Certified correlations of the spin-(1, ½, ½) Heisenberg distorted diamond chain

Each cell n ∈ ℤ has spins aₙ, bₙ and cₙ of lengths 1, ½ and ½ (ħ = 1), and

H = Σₙ [aₙ·bₙ + cₙ·aₙ₊₁ + 0.5 bₙ·cₙ + 0.75 (aₙ·cₙ + bₙ·aₙ₊₁)].

Bound the mean of O = aₙ·bₙ₊₁, averaged over n, in every ground state, and then other correlations.

Bounds, including those on probabilities, are rounded outwards (lower ones down, upper ones up). Widths and probabilities come from the printed bounds.

The spectrum of O runs from −1 to 0.5. A matrix-product state of bond dimension χ = 48 has energy at most U = −2.3582 per cell. A ground state of H is a trial state for H + tΣₙO, so if that operator's energy is at least L(t), then t⟨O⟩ ≥ L(t) − U.

For t = 0.5, that operator is the sum of the translates of

K = 0.1 a₁·b₁ + 0.9 a₂·b₂ + 0.5 c₁·a₂ + 0.5 c₂·a₃ + 0.6 b₁·c₁ − 0.1 b₂·c₂ + 0.3 a₁·c₁ + 0.45 a₂·c₂ + 0.2 b₁·a₂ + 0.55 b₂·a₃ + 0.5 a₁·b₂.

The lowest sectors of K begin at −2.315 for total spin 0, −2.6678 for 1 and −2.6682 for 2. So ⟨O⟩ ≥ (−2.669 + 2.3582)/0.5 ≥ −0.622.

For t = −0.5, take

K = 0.4 a₁·b₁ + 0.6 a₂·b₂ + c₁·a₂ + 1.4 b₁·c₁ − 0.9 b₂·c₂ + 0.6 a₁·c₁ + 0.15 a₂·c₂ + 0.75 b₁·a₂ − 0.5 a₁·b₂.

The lowest sectors of K begin at −2.246 for total spin 0, −2.294 for 1 and −2.083 for 2. So ⟨O⟩ ≤ (−2.294 + 2.3582)/(−0.5) ≤ −0.128.

Averaged over translations, any state's density matrix on the consecutive sites a₁, b₁, c₁, a₂, b₂, c₂, a₃, b₃, c₃ (written a₁…c₃) has equal marginals on its first and last six spins. Minimizing the energy over all such matrices, at round values of t picked with hindsight from the optimization below, gives:

t | L(t) | ⟨O⟩
−1 | −2.276 | ≤ −0.082
−0.5 | −2.262 | ≤ −0.192
−0.2 | −2.3371 | ≤ −0.105
0.2 | −2.5007 | ≥ −0.713
0.5 | −2.659 | ≥ −0.602
1 | −2.975 | ≥ −0.617

With t optimized for each side, and shown rounded, the interval closes as follows. Each row rests on separate certificates, which are not printed. Widths are fractions of the operator's spectral range.

best cluster tried of each length, by L(0) | L(0) | best t (lower, upper) | ⟨O⟩ | width | time
a₁…c₂ | −2.518 | 1.9, −0.388 | −0.924 to −0.166 | 51% | 0.1 s
a₁…a₃ | −2.414 | 0.578, −0.425 | −0.600 to −0.189 | 27% | 0.2 s
a₁…b₃ | −2.412 | 0.60, −0.426 | −0.598 to −0.198 | 27% | 0.3 s
a₁…c₃ | −2.412 | 0.60, −0.44 | −0.598 to −0.203 | 26% | 0.8 s

Without any U, a₁…c₃ allows −1 to 0.5; with U = −1.62499 (χ = 1), −0.969 to 0.464; with U = −2.158 (χ = 2), −0.788 to 0.117; with U = −2.308 (χ = 4), −0.666 to −0.092.

The same method bounds other means. The last two columns, from the density matrix that gives L(0) and from the trial state, are uncertified.

operator | spectral range | proved on a₁…c₃ | width | at L(0) | trial state
aₙ·bₙ | 1.5 | −0.934 to −0.616 | 21% | −0.804 | −0.812
bₙ·cₙ | 1 | 0.185 to 0.25 | 6.5% | 0.240 | 0.234
aₙ·cₙ | 1.5 | −0.805 to −0.388 | 28% | −0.616 | −0.567
cₙ·bₙ₊₁ | 1 | 0.174 to 0.25 | 7.6% | 0.231 | 0.219
aₙ·aₙ₊₁ | 3 | 0.595 to 0.961 | 12% | 0.830 | 0.706
bₙ·bₙ₊₁ | 1 | 0.126 to 0.247 | 12% | 0.208 | 0.177
aₙ·bₙ₊₁ | 1.5 | −0.598 to −0.203 | 26% | −0.410 | −0.296
bₙ·cₙ₊₁ | 1 | 0.087 to 0.239 | 15% | 0.194 | 0.141
aₙ·cₙ₊₁ | 1.5 | −0.598 to −0.147 | 30% | −0.410 | −0.232

These averages over n have consequences. The spins aₙ and bₙ are entangled for at least some n, as −0.616 < −0.5, the limit for separable states. The term 0.5 bₙ·cₙ has a positive mean energy, at least 0.092. The spins aₙ and cₙ add up to ½ with mean probability 59.2 to 87.0%.